Moment hierarchy for the transverse-field Ising ferromagnet on a bond-depleted simple cubic lattice, J = (−0.2, −0.4, −1, −1), h = 2

Spins 1/2 with Pauli matrices X, Y, Z sit on an infinite simple cubic lattice with 1/3 of its bonds removed. Its 3D cell has three sites (A, B1, B2), and A(1,0,0) is A shifted by (1,0,0) cells. Each cell's six bonds form four symmetry classes:
class 1, J₁ = −0.2: A–A(1,0,0) (making chains)
class 2, J₂ = −0.4: A–B1, A–B2(0,1,0) (making three-site paths)
class 3, J₃ = −1: B1–B2(0,0,1) (making dimers)
class 4, J₄ = −1: A–B1(0,1,0), A–B2 (making three-site paths)
H = Σ J ZᵢZⱼ − h Σ Xᵢ counts each bond once, with h = 2. Bound the ground-state energy per site, e.

Bounds and proved ranges are rounded outwards (lower ends down, upper ends up). Gaps and percentages come from the printed numbers.

Let z₁, z₂, z₃, z₄ be the means of ⟨ZZ⟩ over each class and x(A), x(B) those of ⟨X⟩ over each letter's sites. Then e = −(1/15)z₁ − (4/15)z₂ − (1/3)z₃ − (2/3)z₄ − (2/3)x(A) − (4/3)x(B). Squares give a first bound. Products are symmetrized, so that anticommuting strings cancel, and a string outside H is bounded by ±1.
Call A site 0 and A(1,0,0), A(−1,0,0), B1, B2(0,1,0), B2, B1(0,1,0) sites 1 to 6, with T₁ = Z₀Z₁+Z₀Z₂, T₂ = Z₀Z₃+Z₀Z₄, T₃ = Z₀Z₅+Z₀Z₆ and T₄ = X₀. For V = −1.2 + 0.05 T₁ + 0.1 T₂ + 0.18 T₃ + T₄,
  0 ≤ V² = 1.44 − 0.12 T₁ − 0.24 T₂ − 0.432 T₃ − 2.4 T₄ + 0.0025 T₁² + 0.01 T₁T₂ + 0.018 T₁T₃ + 0.1 T₁T₄ + 0.01 T₂² + 0.036 T₂T₃ + 0.2 T₂T₄ + 0.0324 T₃² + 0.36 T₃T₄ + T₄².
On average T₁ = 2z₁, T₂ = 2z₂, T₃ = 2z₄, T₄ = x(A), T₁² ≤ 4, T₁T₂ ≤ 4, T₁T₃ ≤ 4, T₁T₄ = 0, T₂² ≤ 4, T₂T₃ ≤ 4, T₂T₄ = 0, T₃² ≤ 4, T₃T₄ = 0 and T₄² = 1, so −0.24 z₁ − 0.48 z₂ − 0.864 z₄ − 2.4 x(A) ≥ −2.8756.
Call B1 site 0 and A, B2(0,0,1), A(0,−1,0) sites 1 to 3, with T₁ = Z₀Z₁, T₂ = Z₀Z₂, T₃ = Z₀Z₃ and T₄ = X₀. For V = −1.2 + 0.1 T₁ + 0.25 T₂ + 0.32 T₃ + T₄,
  0 ≤ V² = 1.44 − 0.24 T₁ − 0.6 T₂ − 0.768 T₃ − 2.4 T₄ + 0.01 T₁² + 0.05 T₁T₂ + 0.064 T₁T₃ + 0.2 T₁T₄ + 0.0625 T₂² + 0.16 T₂T₃ + 0.5 T₂T₄ + 0.1024 T₃² + 0.64 T₃T₄ + T₄².
On average T₁ = z₂, T₂ = z₃, T₃ = z₄, T₄ = x(B), T₁² = 1, T₁T₂ ≤ 1, T₁T₃ ≤ 1, T₁T₄ = 0, T₂² = 1, T₂T₃ ≤ 1, T₂T₄ = 0, T₃² = 1, T₃T₄ = 0 and T₄² = 1, so −0.24 z₂ − 0.6 z₃ − 0.768 z₄ − 2.4 x(B) ≥ −2.8889.
Multiplying by 5/18 and 5/9 and adding gives e ≥ −2.4038.

Any state bounds e from above. These repeat a unit along the given cell vectors, perhaps with commuting or disjoint gates on top, so that interval arithmetic can evaluate them on the infinite lattice.
optimized unit | repeated by | e ≤
three unentangled spins | (1,0,0) (0,1,0) (0,0,1) | −2.0883
three spins with 6 commuting gates exp(−iθSᶻSᶻ), one a bond, in local axes | (1,0,0) (0,1,0) (0,0,1) | −2.1388
one 15-site cluster | (2,−1,0) (1,2,0) (0,0,1) | −2.1326
one 15-site cluster joined by two 4-site and one 3-site gate | (2,−1,0) (1,2,0) (0,0,1) | −2.1401

The matrix ⟨P†Q⟩ over any list of operators is positive semidefinite in every state. A ground state averaged over symmetries keeps its energy, so entries can be equated under translations and 4 point operations, and many vanish or coincide by spin symmetries and time reversal. Optimizing over the remaining entries, or moments, is a semidefinite program, whose dual certificate is verified in interval arithmetic. Lists are centred on A and B1, with 1 included, and reach is the sum of an operator's sites' distances from the centre, in bonds. For example, with A, A(1,0,0), B1, B2 as sites 0 to 3, the matrix's real part includes
P \ Q | Z₀ | Z₁ | Z₂ | Z₃ | iY₀
Z₀ | 1 | z₁ | z₂ | z₄ | x(A)
Z₁ | z₁ | 1 | ⟨Z₁Z₂⟩ | ⟨Z₁Z₃⟩ | 0
Z₂ | z₂ | ⟨Z₁Z₂⟩ | 1 | ⟨Z₂Z₃⟩ | 0
Z₃ | z₄ | ⟨Z₁Z₃⟩ | ⟨Z₂Z₃⟩ | 1 | 0
iY₀ | x(A) | 0 | 0 | 0 | 1

rung | operators added (how many at each centre) | moments | e ≥ | relative gap to −2.1401 | seconds
1 | X, Y, Z to reach 1 (21+12); H's own bond strings to reach 1 (6+3) | 61 | −2.2321 | 4.3% | <0.1
2 | X, Y, Z to reach 2 (69+45); H's own bond strings to reach 3 (24+15) | 437 | −2.1818 | 1.9% | 0.1
3 | other Pauli strings on bonds to reach 1 (48+24) | 824 | −2.1692 | 1.4% | 0.4
4 | X, Y, Z to reach 4 (333+300); H's own bond strings to reach 5 (66+54) | 4086 | −2.1571 | 0.79% | 33

Starting from rung 3's −2.1692, each group of operators is either dropped or extended by one shell, and the extensions' gains were used to choose rung 4:
operators | e ≥ if dropped | next reach (how many) | moments | e ≥ if extended
X, Y, Z | −2.2083 | 3 (165+135) | 1787 | −2.1598
H's own bond strings | −2.1692 | 5 (66+54) | 1440 | −2.1692
other Pauli strings on bonds | −2.1818 | 3 (192+120) | 2813 | −2.1658
Dropping X, Y, Z costs most, 0.0391 or 134% of that rung's gap. Of the extensions that were run, that of X, Y, Z gains most, 0.0094 or 32% of that rung's gap.

Rung 4 raises the −2.4038 worked out above to −2.1571, with a separate certificate that isn't printed. So −2.1571 ≤ e ≤ −2.1401, which is 0.0518 to 0.0688 below the unentangled state's −2.0883. Quantum Monte Carlo on 960 sites at temperature 1/10 gives an uncertified −2.1502 ± 0.0006, 41% of the way from the lower bound to the upper. Minimizing and maximizing a mean under rung 3 and e ≤ −2.1401 bounds it too.
symmetry-averaged mean | rung 4, uncertified | best trial state | proved range
z₁ | 0.224 | 0.243 | −0.218 to 0.607
z₂ | 0.266 | 0.234 | 0.027 to 0.542
z₃ | 0.348 | 0.350 | not run
z₄ | 0.365 | 0.368 | not run
x(A) | 0.834 | 0.824 | not run
x(B) | 0.867 | 0.862 | 0.711 to 0.962
ZZ on A–A(0,1,0) (2 steps) | 0.257 | not run | −0.071 to 0.634
ZZ on A–B1(1,0,0) (2 steps) | 0.167 | not run | −0.228 to 0.507
ZZ on A–A(1,1,0) (3 steps) | 0.193 | not run | −0.289 to 0.629
ZZ on A–B1(1,0,−1) (3 steps) | 0.165 | not run | not run
ZZ on A–B1(0,−1,−1) (4 steps) | 0.191 | not run | not run

At other values of h, rung 3 and a state with commuting gates, its repeating unit and angles chosen afresh for each row, give these bounds, beside some of the rung's uncertified means:
h | e ≥ | e ≤ | relative gap | x(A) | x(B) | ZZ on A–A(0,1,0)
0.5 | −1.3817 | −1.3812 | 0.036% | 0.16 | 0.21 | 0.97
1 | −1.5325 | −1.5270 | 0.36% | 0.36 | 0.44 | 0.87
1.5 | −1.7943 | −1.7762 | 1.0% | 0.59 | 0.66 | 0.65
2.5 | −2.6216 | −2.6069 | 0.56% | 0.93 | 0.94 | 0.11
3 | −3.0978 | −3.0903 | 0.24% | 0.96 | 0.96 | 0.06
4 | −4.0715 | −4.0687 | 0.069% | 0.98 | 0.98 | 0.03